Bounds on the magnetization curve of the spin-1/2 Heisenberg antiferromagnet on a bond-depleted body-centred cubic lattice, J = (1/2, 1)

Spins 1/2 sit on an infinite body-centred cubic lattice with 1/2 of its bonds removed. Its 3D cell has four sites (A1, A2, B1, B2), and B1(1,1,1) is B1 shifted by (1,1,1) cells. Each cell's eight bonds form two symmetry classes:
class 1, J₁ = 1/2: A1–B1, A1–B1(1,1,1), A2–B2, A2–B2(0,−1,0) (making chains)
class 2, J₂ = 1: A1–A2, A1–A2(0,1,0), A1–A2(0,0,−1), A1–A2(1,1,0) (making a connected net)
H = Σ J Sᵢ·Sⱼ − h Σ Sᶻᵢ counts each bond once, with ħ = 1. Bound the ground-state energy per site e at every h ≥ 0, and the field h* at which all spins become polarized.

Decimal bounds and ranges are rounded outwards (lower ends down, upper ends up). Gaps come from the rounded bounds.

Let c₁, c₂ be the mean of ⟨S·S⟩ over each class, and m that of ⟨Sᶻ⟩, which by site letter is m = (1/2)m(A) + (1/2)m(B). Then e = (1/2)c₁ + c₂ − hm. A piece with total spin T has Tᶻ ≤ T, so any rising line under its levels, plotted against T, is an operator inequality in Tᶻ. Averaged over the piece's symmetry copies, it holds for these means in any state. S₁, S₂, … are a piece's spins as listed, and a sum of spins shares its letter with its quantum number.

The bond A1–B1 has levels −3/4, 1/4 at T = 0, 1, so c₁ ≥ max[−3/4, m(A) + m(B) − 3/4].
The bond A1–A2 likewise gives c₂ ≥ max[−3/4, 2m(A) − 3/4].
(a) On the six-arm star {A1, A2, B1, A2(0,1,0), A2(0,0,−1), A2(1,1,0), B1(1,1,1)}, K = S₂+…+S₇ and T = S₁+K give S₁·K = (1/2)T(T+1) − (1/2)K(K+1) − 3/8. Its lowest level for each T is −1, −3/2, −2, 3/2 at T = 1/2, 3/2, 5/2, 7/2, and Tᶻ averages to 5m(A) + 2m(B). So
  2c₁ + 4c₂ ≥ max[−2, (35/2)m(A) + 7m(B) − 43/4].
(b) On the four-arm star {A1, A2, A2(0,1,0), A2(0,0,−1), A2(1,1,0)}, K = S₂+S₃+S₄+S₅ and T = S₁+K give S₁·K = (1/2)T(T+1) − (1/2)K(K+1) − 3/8. Its lowest level for each T is −1, −3/2, 1 at T = 1/2, 3/2, 5/2, and Tᶻ averages to 5m(A). So
  4c₂ ≥ max[−3/2, (25/2)m(A) − 21/4].
(c) On the two-arm star {A1, B1, B1(1,1,1)}, K = S₂+S₃ and T = S₁+K give S₁·K = (1/2)T(T+1) − (1/2)K(K+1) − 3/8. Its lowest level for each T is −1, 1/2 at T = 1/2, 3/2, and Tᶻ averages to m(A) + 2m(B). So
  2c₁ ≥ max[−1, (3/2)m(A) + 3m(B) − 7/4].

Minimizing e under these, with c₁ ≤ 1/4, c₂ ≤ 1/4, |m(A)| ≤ 1/2 and |m(B)| ≤ 1/2, gives a broken line:
h | optimal c₁, c₂ | optimal m(A), m(B) | e ≥
0 to 1 | −1/4, −3/8 | 3/16, 5/16 | −1/2 − (1/4)h
1 to 3/2 | −7/32, −3/8 | 3/16, 11/32 | −31/64 − (17/64)h
3/2 to 19/4 | 1/64, −3/8 | 3/16, 1/2 | −47/128 − (11/32)h
above 19/4 | 1/4, 1/4 | 1/2, 1/2 | 3/8 − (1/2)h
As e is concave in h, and its slope is at least −1/2, only the corners need proof, each by a positive combination of the inequalities:
  h = 0: e = (1/2)(c₁ + 2c₂) ≥ −1/2
  h = 1: e = (1/2)(c₁ − m(A) − m(B)) + c₂ ≥ −3/8 − 3/8 = −3/4
  h = 3/2: e = (3/16)(c₂ − 2m(A)) + (13/16)c₂ + (1/8)(4c₁ − 3m(A) − 6m(B)) ≥ −9/64 − 39/128 − 7/16 = −113/128
  h = 19/4: e = (13/8)(−m(B)) + (c₂ − 2m(A)) + (1/8)(4c₁ − 3m(A) − 6m(B)) ≥ −13/16 − 3/4 − 7/16 = −2

Trial states give upper bounds. In the cone state the spins have azimuth 0° at A1, 180° at A2, 180° at B1, 0° at B2 in every cell, and one polar angle θ. So e ≤ −(3/8) sin²θ + (3/8) cos²θ − (1/2)h cos θ, which is least at cos θ = (1/3)h, up to 1.
State 1 has A1 and B2 down and the rest up: c₁ = −1/4, c₂ = −1/4 and m = 0, so e ≤ −3/8.
State 2 has A1 down and the rest up: c₁ = 0, c₂ = −1/4 and m = 1/4, so e ≤ −1/4 − (1/4)h.
State 3 has all spins up: c₁ = 1/4, c₂ = 1/4 and m = 1/2, so e ≤ 3/8 − (1/2)h.

The pieces are added one at a time below. Gaps are relative to 0.375, the size of the trial energy at h = 0. The last column is what the inequalities allow once e is at most the trial energy, before that is rounded.
h | e ≥ from bonds | with (a) | with (b) | with (c) | e ≤ | gap | m over its saturated value
0 | −1.125 | −0.500 | −0.500 | −0.500 | −0.375 (state 1) | 33% | ≤ 0.68
1 | −1.125 | −0.825 | −0.750 | −0.750 | −0.500 (state 2) | 67% | ≤ 0.80
2 | −1.375 | −1.150 | −1.094 | −1.055 | −0.750 (state 2) | 81% | 0.25 to 0.91
3 | −1.625 | −1.475 | −1.438 | −1.399 | −1.125 (state 3) | 73% | 0.41 to 1.00
4 | −1.875 | −1.800 | −1.782 | −1.743 | −1.625 (state 3) | 31% | 0.59 to 1.00

Above h = 19/4 the lower bound equals the polarized state's energy, so h* ≤ 19/4. The cone is lower than that state up to h = 3. Small tilts εu, with u = 8, −8, −1, 1 on A1, A2, B1, B2, do better. As Σ(uᵢ − uⱼ)² is 324 and 1024 by class, they change a cell's energy by ε²/2 times hΣSᵢuᵢ² − ΣJSᵢSⱼ(uᵢ − uⱼ)² = 65h − 593/2, which is negative for h < 593/130. So 4.561 ≤ h* ≤ 4.750.